A donor in a parabolic well and a perpendicular magnetic field

The confinement has ω_z = 0.25, and B = 0.2 lies along z. In effective atomic units and without spin, H = ½(p + A)² + 0.03125z² − 1/r, with A = (−0.1y, 0.1x, 0). Enclose E, the lowest level with L_z = m = 0 and odd parity under z → −z, in the 3D continuum.

Bounds, including intermediate ones, are rounded outwards (lower ones down, upper ones up). Gaps and percentages come from the printed numbers.

In this sector H = H₀ − 1/r with H₀ = ½p² + 0.005ρ² + 0.03125z², where ρ² = x² + y². Its transverse frequency is 0.1. Its spectrum in the sector starts at E₀ = 0.1 + 1.5·0.25 = 0.475.

Dropping the harmonic terms leaves the Coulomb level n = 2, so E ≥ −1/8. By the diamagnetic inequality in the half-space z > 0, 0.28(p + A)² − 1/r ≥ −0.125/0.56. The rest of H is at least 0.2927, so E ≥ 0.0694. Giving 0.29p² to the attraction puts its level n = 2 at −0.125/0.58. Then H₀ − 0.29p² starts at 0.475·√0.42 ≥ 0.3078. Together, E ≥ 0.0922. From above, the trial function r e^(−λr) with nℓ = 2p has ⟨H⟩ = 0.5λ² − 0.5λ + 0.155625/λ², and λ = 0.91 gives E ≤ 0.1470.

To prove E ≥ ε, show that H − ε has no negative eigenvalue. For a share t of the kinetic energy, write H − ε = [t(p² + λ²)/2 − 1/r] + W. The bracket is diagonal in the Sturmians, which are Coulomb functions with the common exponent λ and ⟨1/r⟩ = 1. Its entries are tλn − 1, with n = radial nodes + ℓ + 1, so only the first few are negative. If W ≥ 0, then W ≥ WP(PWP)⁻¹PW for any projector P (Aronszajn), and with P on a few Sturmians that leaves a finite matrix. For one function φ, with w = ⟨s, Wφ⟩ on each Sturmian s, the determinant changes sign, so that one negative eigenvalue is lifted, if ⟨φ, Wφ⟩ + Σw²/(tλn − 1) < 0. Sturmians left out of a table have w = 0.

Take t = 0.468, λ = 1 and ε = 0.112. Then H₀ − 0.234p² starts at 0.475·√0.532 ≥ 0.34645. That is at least ε + tλ²/2 = 0.346, so W ≥ 0. For the single Sturmian φ with nℓ = 2p,
  Wφ = [1.064/r − 0.612 + 0.005ρ² + 0.03125z²]φ.
The table has each operator's element between s and φ at λ = 1. By scaling, w is their sum with the weights −0.612, 0.005 and 0.03125, plus 1.064 for s = φ.
s (nℓ) | overlap | ρ² | z² | w | tλn − 1 | w²/(tλn − 1)
2p | 2 | 6 | 9 | 0.15125 | −0.064 | −0.35745
3p | −1 | −9 | −27/2 | 0.14513 | 0.404 | 0.052135
4p | 0 | 9√10/5 | 27√10/10 | 0.29528 | 0.872 | 0.099989
4f | 0 | −12√10/5 | 12√10/5 | 0.19922 | 0.872 | 0.045514
5p | 0 | −3√5/5 | −9√5/10 | −0.069598 | 1.34 | 0.0036148
5f | 0 | 6√5/5 | −6√5/5 | −0.070436 | 1.34 | 0.0037024
The last column and ⟨φ, Wφ⟩ = 0.15125 add up to −0.0012 < 0. That lifts the bracket's only negative entry, so E ≥ 0.112.

A mixture φ = Σ c·s does better, at t = 0.41, λ = 1.1 and ε = 0.114. Then H₀ − 0.205p² starts at 0.475·√0.59 ≥ 0.36485. That covers ε + tλ²/2 = 0.36205. With ⟨X⟩ for ⟨s, Xφ⟩ at λ = 1.1,
  w = ⟨s, Wφ⟩ = 0.649·n·c − 0.719⟨1⟩ + 0.005⟨ρ²⟩ + 0.03125⟨z²⟩.
s (nℓ) | c | ⟨1⟩ | ⟨ρ²⟩ | ⟨z²⟩ | w | tλn − 1 | w²/(tλn − 1)
2p | 15 | 30.000 | 89.329 | 119.74 | 2.089 | −0.098 | −44.53
3p | −3 | −20.381 | −148.39 | −186.95 | 2.229 | 0.353 | 14.07
4p | −1 | 0.6758 | 101.2 | 106.8 | 0.7616 | 0.804 | 0.7214
4f | −1 | −3.636 | −143.3 | 75.70 | 1.667 | 0.804 | 3.456
5p | 0 | 1.928 | −16.34 | 7.359 | −1.238 | 1.255 | 1.221
5f | 0 | 1.2856 | 72.576 | −0.85554 | −0.5882 | 1.255 | 0.2757
6p | 0 | 0 | −12.48 | −30.77 | −1.024 | 1.706 | 0.6146
6f | 0 | 0 | −2.311 | −31.50 | −0.9959 | 1.706 | 0.5814
6h | 0 | 0 | 25.40 | −25.40 | −0.6668 | 1.706 | 0.2606
7p | 0 | 0 | 4.572 | 8.763 | 0.2967 | 2.157 | 0.041
7f | 0 | 0 | −4.389 | 10.56 | 0.3081 | 2.157 | 0.044
7h | 0 | 0 | −7.332 | 7.332 | 0.1925 | 2.157 | 0.017
Here Σ cw = 22.22 and the last column sums to −23.23. Their total is negative, so E ≥ 0.114.

Now P takes all Sturmians with n ≤ N. The upper bound is Rayleigh–Ritz's in the same shells, with its own λ, and both are checked in interval arithmetic.
N | functions | λ | t | lower | upper | gap/binding | seconds, given λ
2 | 1 | 1 | 0.468 | 0.1121 | 0.148 | 0.10 | 0.02
3 | 2 | 1.4 | 0.292 | 0.1135 | 0.132 | 0.052 | 0.02
4 | 4 | 1.1 | 0.411 | 0.11557 | 0.1186 | 0.0084 | 0.03
6 | 9 | 1.1 | 0.4108 | 0.11601 | 0.11630 | 8.1e-4 | 0.03
8 | 16 | 1.5 | 0.26 | 0.116105 | 0.116134 | 8.1e-5 | 0.02
11 | 30 | 1.5 | 0.2599 | 0.11611576 | 0.11611674 | 2.7e-6 | 0.04
15 | 56 | 2 | 0.15 | 0.1161165238 | 0.1161165278 | 1.1e-8 | 0.03
The binding energy obeys 0.3588834722 ≤ E₀ − E ≤ 0.3588834762, and relative gaps use its lower end. The earlier lower bounds fall short of the best upper one by 67% (free atom), 13% (diamagnetic inequality), 6.7% (shared kinetic energy), 1.1% (one-function projection) and 0.59% (mixture). For a host like CdTe (mass 0.1, permittivity 10) the energy unit is 27.2 meV, so this level lies about 9.76 meV below E₀ at 4.70 T.

Perturbation theory from −1/8 adds 0.6225 at first order, and −4.547 (ℓ = 1) and −0.6880 (ℓ = 3) at second order. Its total, −4.74, is below the best lower bound by 1350% of the binding energy.

Keeping only the lowest angular momenta, at N = 8 and the same λ, with t searched afresh:
max ℓ | its weight in ψ at N = 15 (uncertified) | lower | upper
1 | 0.9764 | 0.1150 | 0.127
3 | 0.0229 | 0.116089 | 0.11665
5 | 6.5e-4 | 0.116104 | 0.116154

The best Ritz function's moments (uncertified), with the first trial's in brackets, are ⟨1/r⟩ ≈ 0.420 (0.455), ⟨ρ²⟩ ≈ 4.56 (3.62) and ⟨z²⟩ ≈ 4.49 (5.43).

Varying a factor on the confining frequencies:
factor | E₀ | binding at least | at most
0.3 | 0.2125 | 0.26637 | 0.26639
0.7 | 0.3625 | 0.32702 | 0.32703
1 | 0.475 | 0.35888 | 0.35889
1.4 | 0.625 | 0.39234 | 0.39235

The sector's lowest level of H + gρ² is concave in g, and its slope is the mean ⟨ρ²⟩. So the chords between lower bounds at ±g and E ≤ 0.1161165278 enclose that mean.
g | lower at g | lower at −g | mean ≥ | ≤
0.002 | 0.1249332831 | 0.1066122797 | 4.40 | 4.76
0.0001 | 0.1165720299 | 0.1156593218 | 4.555 | 4.573
0.00002 | 0.1162077599 | 0.1160252199 | 4.5616 | 4.5654
The magnetic moment is −dE/dB = −0.05⟨ρ²⟩, so it lies between −0.22827 and −0.22808.